Completing the square for LiH₄⁶⁺ as a piece of the face-centred cubic lattice

Nuclei 1–5, of charges 1, 1, 3, 1, 1, are fixed at (0,1,1), (1,1,0), (2,0,0), (3,0,1) and (4,1,1), in units of 1/√2. An electron in ℝ³, at distances r₁, …, r₅ from them, has H = −½Δ − 1/r₁ − 1/r₂ − 3/r₃ − 1/r₄ − 1/r₅ in atomic units. We bound its ground energy E from below by an inequality that holds point by point.

Bounds are rounded outwards (lower ones down, upper ones up). Gaps, and the percentages of them closed, come from the printed numbers.

For any real vector field F, ‖∇ψ + Fψ‖² ≥ 0 shows that E is at least the infimum of W = V + ½div F − ½|F|², V being H's potential. With unit vectors uᵢ pointing away from the nuclei, div uᵢ = 2/rᵢ. So F = u₁ + u₂ + 3u₃ + u₄ + u₅ cancels V exactly, but reaches |F| = 7 far away and proves only E ≥ −24.5.

The point group C₂ makes the sites within {1,5} and {2,4} equivalent. The distances are
site | to 1 | to 2 | to 3 | to 4 | to 5
1 | 0 | 1 | 1.73 | 2.24 | 2.83
2 | 1 | 0 | 1 | 1.73 | 2.24
3 | 1.73 | 1 | 0 | 1 | 1.73

Keep those cusps but let F = Σ fᵢuᵢ weaken with tᵢ = rᵢ/(rᵢ + 1.2). Then V + ½div F = Σ [(fᵢ − Zᵢ)/rᵢ + ½uᵢ·∇fᵢ], Zᵢ being the charges. Tuning the coefficients, and then searching among round ones nearby, gives
f₁ = 1 + t₁ − 1.5t₁² + 1.5t₁t₂ + t₁t₃ − 2.5t₁t₄ + t₁t₅,
f₂ = 1 − 4t₂ − 6.5t₂² + 4t₂t₁ + 3.5t₂t₄ − 3t₂t₅,
f₃ = 3 − 3.5t₃ − 0.5t₃² + 1.5t₃(t₁+t₅) + 4.5t₃(t₂+t₄),
and the others by symmetry. Far away every t is 1, so Σ fᵢ = 2×1.5 + 2×(−5) + 11 = 4 and W = −8. At some nearer points, in floating point, with W from the two rounded columns before it:
point | all tᵢ | all fᵢ | V + ½div F | ½F² | W
centroid | 0.55 0.42 0.33 0.42 0.55 | 1.35 −0.98 3.59 −0.98 1.35 | −4.543 | 3.458 | −8.001
midway 1–2 | 0.29 0.29 0.52 0.62 0.68 | 1.19 −0.35 3.94 −2.19 1.67 | −4.301 | 2.350 | −6.651
midway 2–3 | 0.52 0.29 0.29 0.52 0.62 | 1.13 −0.13 3.51 −1.87 1.58 | −4.656 | 2.406 | −7.062
midway 1–3 | 0.42 0.29 0.42 0.56 0.64 | 1.20 −0.24 3.72 −1.92 1.62 | −4.652 | 2.318 | −6.970
midway 2–4 | 0.56 0.42 0.29 0.42 0.56 | 1.33 −0.97 3.53 −0.97 1.33 | −4.572 | 3.483 | −8.055
At a nucleus W stays finite, but can depend on the direction of approach: −5.68 ± 2.12 at 1, −6.49 ± 0.89 at 2 and −7.39 ± 0.18 at 3. The lowest value that a search finds is −8.075, at the distances 1.6, 1.1, 0.36, 0.97, 1.8 from the nuclei. Points prove nothing between them, so interval arithmetic covers space, up to symmetry, with about 500000 boxes, and proves W ≥ −8.08 in all of them and beyond. Hence E ≥ −8.08.

W is concave in the coefficients, so tuning them is a convex problem. The proved floors below come from unrounded coefficients, tuned with a penalty on their size and a margin far away to spare boxes; the last column is the optimum without those, on sample points and uncertified. If ten million boxes give no proof, the penalty is raised, and the table counts only the last try. Gaps are measured from the top of −7.725 ≤ E ≤ −7.645, which 11 Sturmian shells give in 1.5 s.
terms in fᵢ | coefficients | E ≥ | gap/(−E) | boxes | time | optimum
tᵢ | 3 | −10.2 | 33% | 4000 | 0.2 s | −10.1
up to tᵢ² | 6 | −9 | 18% | 100000 | 0.4 s | −8.90
up to tᵢ⁴ | 12 | −8.35 | 9.2% | 400000 | 0.9 s | −8.24
up to tᵢ², tᵢtⱼ | 16 | −8.04 | 5.2% | 300000 | 1.6 s | −8.02
up to tᵢ³, tᵢtⱼ | 19 | −7.86 | 2.8% | 900000 | 3.5 s | −7.85
up to tᵢ⁴, tᵢtⱼ, tᵢ²tⱼ, tᵢtⱼ² | 42 | −7.724 | 1.0% | 3000000 | 13 s | −7.712

From the optimum −8.90, two more powers of tᵢ close 53% of the gap, and the products tᵢtⱼ instead close 70%. Leaving out one product and its symmetric partners widens the fourth row's optimal gap by under a fifth for t₁t₂ (1 apart), t₁t₃ (1.73 apart), t₁t₄ (2.24 apart), t₁t₅ (2.83 apart), t₂t₃ (1 apart) or t₂t₄ (1.73 apart).